Ground-state bootstrap of a Fermi–Pasta–Ulam–Tsingou chain with fixed ends

On the whole of ℝ², with ħ = 1, H = ½(p_x² + p_y²) + V and
  V = 0.5[x² + (y − x)² + y²] + 0.1[x³ + (y − x)³ − y³] + [x⁴ + (y − x)⁴ + y⁴].
Bound the ground energy E₀ on both sides.

Bounds, including derived ones, are rounded outwards (lower ones down, upper ones up). Widths, growth factors and percentages come from the printed numbers, and keep two significant digits.

Expanded, V = 2x⁴ − 4x³y + 6x²y² − 4xy³ + 2y⁴ + 0.3x²y − 0.3xy² + x² − xy + y². The ground state is invariant under (x, y) → (−y, −x). The partial derivatives of V are
  V_x = 8x³ − 12x²y + 12xy² − 4y³ + 0.6xy − 0.3y² + 2x − y
  V_y = −4x³ + 12x²y − 12xy² + 8y³ + 0.3x² − 0.6xy − x + 2y
Stationarity, ⟨[H, O]⟩ = 0, gives
  O = xp_x: ⟨p_x²⟩ = 8⟨x⁴⟩ − 12⟨x³y⟩ + 12⟨x²y²⟩ − 4⟨xy³⟩ + 0.6⟨x²y⟩ − 0.3⟨xy²⟩ + 2⟨x²⟩ − ⟨xy⟩
  O = p_x: 8⟨x³⟩ − 12⟨x²y⟩ + 12⟨xy²⟩ − 4⟨y³⟩ + 0.6⟨xy⟩ − 0.3⟨y²⟩ + 2⟨x⟩ − ⟨y⟩ = 0
So E₀ = ⟨ε⟩, with ε = 6x⁴ − 12x³y + 18x²y² − 12xy³ + 6y⁴ + 0.75x²y − 0.75xy² + 2x² − 2xy + 2y².

Every state has ⟨O†O⟩ ≥ 0, and the ground state also has ⟨O†[H, O]⟩ ≥ 0, as O cannot lower its energy. For O = ∂_x + W, with a polynomial W, these are ⟨P⟩ ≥ 0 and ⟨N⟩ ≥ 0, where
  P = xV_x + W² − W_x, N = ½V_xx − 2WV_x + 0.5|∇W|², and likewise in the other variables.

From below:
  O = ∂_x + 2.2x − 0.6y + 0.1xy: P₁ = 8x⁴ − 12x³y + 12.01x²y² − 4xy³ + 1.04x²y − 0.42xy² + 6.84x² − 3.64xy + 0.36y² − 0.1y − 2.2
  O = ∂_y − 0.6x + 2.2y − 0.1xy: P₂ = −4x³y + 12.01x²y² − 12xy³ + 8y⁴ + 0.42x²y − 1.04xy² + 0.36x² − 3.64xy + 6.84y² + 0.1x − 2.2
  ε − 0.5P₁ − 0.5P₂ = 2x⁴ − 4x³y + 5.99x²y² − 4xy³ + 2y⁴ + 0.02x²y − 0.02xy² − 1.6x² + 1.64xy − 1.6y² − 0.05x + 0.05y + 2.2
This equals 1.83 + vᵀGv, where the positive pivots of G's Gaussian elimination show that it is a sum of squares:
  v = (y², xy, x², y, x, 1), G = [2, −2, 1.9, 0, 0.03, −0.83; −2, 2.19, −2, −0.04, 0.04, 0.84; 1.9, −2, 2, −0.03, 0, −0.83; 0, −0.04, −0.03, 0.06, −0.02, 0.025; 0.03, 0.04, 0, −0.02, 0.06, −0.025; −0.83, 0.84, −0.83, 0.025, −0.025, 0.37], pivots ≈ 2.0, 0.19, 0.14, 0.033, 0.033, 0.0046
Hence E₀ ≥ 1.83.

From above:
  O = ∂_x + 3.3x − 0.3y: N₃ = −52.8x⁴ + 84x³y − 86.4x²y² + 33.6xy³ − 2.4y⁴ − 3.96x²y + 2.34xy² − 0.18y³ − 1.2x² − 4.2xy + 5.4y² + 0.3y + 6.49
  O = ∂_y − 0.3x + 3.3y: N₄ = −2.4x⁴ + 33.6x³y − 86.4x²y² + 84xy³ − 52.8y⁴ + 0.18x³ − 2.34x²y + 3.96xy² + 5.4x² − 4.2xy − 1.2y² − 0.3x + 6.49
  −ε − 0.16N₃ − 0.16N₄ = 2.832x⁴ − 6.816x³y + 9.648x²y² − 6.816xy³ + 2.832y⁴ − 0.0288x³ + 0.258x²y − 0.258xy² + 0.0288y³ − 2.672x² + 3.344xy − 2.672y² + 0.048x − 0.048y − 2.0768
This equals −2.75 + vᵀGv:
  v = (y², xy, x², y, x, 1), G = [2.832, −3.408, 2.71, 0.0144, −0.0743, −1.35; −3.408, 4.228, −3.408, −0.0547, 0.055, 1.66; 2.71, −3.408, 2.832, 0.074, −0.0144, −1.35; 0.0144, −0.0547, 0.074, 0.028, 0.012, −0.024; −0.0743, 0.055, −0.0144, 0.012, 0.028, 0.024; −1.35, 1.66, −1.35, −0.024, 0.024, 0.6732], pivots ≈ 2.8, 0.13, 0.069, 0.013, 0.012, 0.015
Hence E₀ ≤ 2.75.

Give weight 1 to x and y and weight 2 to each momentum. Both conditions, for all O up to a total weight, and stationarity, for products of two such O, form a semidefinite program in the moments. Its least and greatest ⟨H⟩ bound E₀, and its duals are checked exactly. The width between the bounds is relative to the zero-point energy, E₀ − min V ≈ 2.17.

constraints | free moments | lower | upper | width | seconds
⟨V⟩ with position moments only | 8 | −0.0001 | none | — | 0.02
weight 2, without ⟨O†[H, O]⟩ ≥ 0 | 7 | 1.88 | none | — | 0.02
weight 2 (8 operators) | 9 | 1.88 | 2.63 | 0.35 | 0.04
weight 3 (16 operators) | 19 | 2.1678 | 2.192 | 0.011 | 0.07
weight 4 (30 operators) | 29 | 2.1696508 | 2.16982 | 7.8×10⁻⁵ | 0.2
weight 5 (50 operators) | 47 | 2.16965677 | 2.16965691 | 6.5×10⁻⁸ | 0.8

Trial states give E₀ ≤ 2.32 (Hartree product) and E₀ ≤ 2.16965678 (44 oscillator states a variable). The bootstrap's upper bound passes the first at weight 3.

With constraints left out at weight 4, each bound's distance from the opposite end of the best interval, [2.16965677, 2.16965678], grows by the factor in brackets:

restriction | lower | upper
no product of two momenta | 2.169603 (×9.0) | 2.16986 (×1.2)
no O above weight 2 mixes variables | 2.156 (×2300) | 2.199 (×180)
⟨O†O⟩ only without momenta | 1.96 (×35000) | 2.183 (×82)
⟨O†[H, O]⟩ ≥ 0 only to weight 3, stationarity kept | 2.1678 (×310) | 2.192 (×140)
⟨O†O⟩ only to weight 3 | 2.1686 (×180) | 2.1749 (×32)

The same constraints bound other means. The further columns are uncertified.

mean of | certified at weight 4 | a loose optimum at weight 2, without ⟨O†[H, O]⟩ ≥ 0 | Hartree product state
x | [0.001886, 0.001925] | 0.0023 | 0.0041
x² | [0.20960, 0.20968] | 0.24 | 0.18
xy | [0.06360, 0.06365] | 0.065 | 0 within 10⁻⁴
x⁴ | [0.12418, 0.12421] | 0.094 | 0.088
p_x² | [1.32793, 1.32808] | 1.12 | 1.43

The variance of x is at least 0.209, so the dipole sum rule makes its polarizability at least 4 × 0.209² ≥ 0.174. A Gaussian with variances 0.17 and 0.17 gives E₀ ≤ 2.331, above the best upper bound by 7.4% of the zero-point energy. The harmonic approximation min V + ½Σω, with min V ≈ 0 and ω ≈ 1, 1.73, gives 1.365, which is provably too low.